Sums of squares for a spin-½ chain with XXZ and X terms

Each site n ∈ ℤ has a spin ½, with Pauli matrices Xₙ, Yₙ, Zₙ, and

H = Σₙ [−XₙXₙ₊₁Zₙ₊₂ + 0.5 Xₙ].

Bound the ground-state energy per site, e, by writing H as a constant plus squares.

Bounds are rounded outwards (lower ones down, upper ones up), but values after ≈ are rounded to the nearest. Gaps come from the printed numbers.

Term by term, e ≥ −1.5. Anticommuting terms do better, with a term shared among its translates where that helps: (−(1/3)X₁X₂Z₃ − (1/3)X₂X₃Z₄ − (1/3)X₃X₄Z₅)² = 1/3, which leaves 0.5X₁, so e ≥ −0.5 − √(1/3) ≥ −1.078.

A square A†A has a nonnegative mean, and a Pauli string's lies in [−1, 1]. Write ≃ for equality once summed over translates.
A = 8 + 4X₃ + X₂Z₃ + X₁Z₃ − 3X₁X₂Z₃ − 2X₂X₃Z₄ − 2X₃X₄Z₅ has A†A = 99 − 6X₁ − 6X₂ + 64X₃ + 2X₁X₂ + 16X₂Z₃ − 16X₄Z₅ + 16X₁Z₃ − 16X₂Z₄ − 48X₁X₂Z₃ − 32X₂X₃Z₄ − 32X₃X₄Z₅ ≃ 99 + 52X₁ + 2X₁X₂ − 112X₁X₂Z₃.
The summand of H is then ≃ (1/112) A†A − 99/112 + (1/28) X₁ − (1/56) X₁X₂, so e ≥ −99/112 − 1/28 − 1/56 = −15/16 ≈ −0.9375.

A better choice:
B = 12 + 6X₃ + 3X₂Z₃ − 4X₁X₂Z₃ − 3X₂X₃Z₄ − 3X₃X₄Z₅ has B†B = 223 − 24X₁ + 144X₃ + 72X₂Z₃ − 36X₄Z₅ − 36X₂Z₄ − 96X₁X₂Z₃ − 72X₂X₃Z₄ − 72X₃X₄Z₅ ≃ 223 + 120X₁ + 36X₁Z₂ − 36X₁Z₃ − 240X₁X₂Z₃.
C = 12 + 6X₃ + 3X₁Z₃ − 4X₁X₂Z₃ − 3X₂X₃Z₄ − 3X₃X₄Z₅ has C†C = 223 − 24X₂ + 144X₃ − 36X₄Z₅ + 72X₁Z₃ − 36X₂Z₄ − 96X₁X₂Z₃ − 72X₂X₃Z₄ − 72X₃X₄Z₅ ≃ 223 + 120X₁ − 36X₁Z₂ + 36X₁Z₃ − 240X₁X₂Z₃.
The summand of H is then ≃ (1/480) B†B + (1/480) C†C − 223/240, so e ≥ −223/240 ≈ −0.9292.

Matrix-product states of bond dimension χ give e ≤ −0.853 (χ = 2), −0.8729 (χ = 4) and −0.8732 (χ = 8 to 32). From its unrounded means, the best has ⟨B†B⟩ = 13.65 and ⟨C†C⟩ = 13.2. With their weights these contribute 0.0284 + 0.0275 = 0.0559, which up to rounding is its excess over −223/240. The best product state found has −0.8082, which puts the correlation energy at about 0.0650. Gaps to −0.8732 below are fractions of that.

A semidefinite program finds the best squares built from all strings, of limited length, in a window of sites, with leftover terms of H bounded by their size:

most factors | most sites spanned | window | strings | e ≥ | gap | time
1 | 1 | 4 | 13 | −1.5 | 964% | 0.02 s
1 | 1 | 12 | 37 | −1.5 | 964% | 0.04 s
2 | 2 | 4 | 40 | −0.956 | 127% | 0.04 s
2 | 2 | 10 | 112 | −0.937 | 98% | 0.5 s
2 | 3 | 6 | 100 | −0.885 | 18% | 0.3 s
3 | 3 | 4 | 112 | −0.953 | 123% | 0.2 s
3 | 3 | 6 | 208 | −0.8784 | 8.0% | 4 s
2 | 3 | 10 | 184 | −0.8808 | 12% | 3 s

So −0.8784 ≤ e ≤ −0.8732. The lower bound comes from the row (3, 3, 6), by a separate certificate that is not printed. The row (2, 3, 6) falls from −0.885 to −0.907 when the squares may not use XₙZₙ₊₁ anywhere, −0.900 without XₙZₙ₊₂, −0.899 without Xₙ, −0.895 without XₙYₙ₊₂, −0.890 without YₙZₙ₊₁, −0.889 without XₙYₙ₊₁, −0.888 without XₙXₙ₊₁ and −0.886 without Zₙ. Other strings, which it uses no more than these, were not tested.

uncertified mean | best row's optimum | trial state
XₙXₙ₊₁Zₙ₊₂ | 0.481 | 0.467
Xₙ | −0.795 | −0.813
XₙZₙ₊₁ | −0.444 | −0.451
XₙZₙ₊₂ | −0.463 | −0.457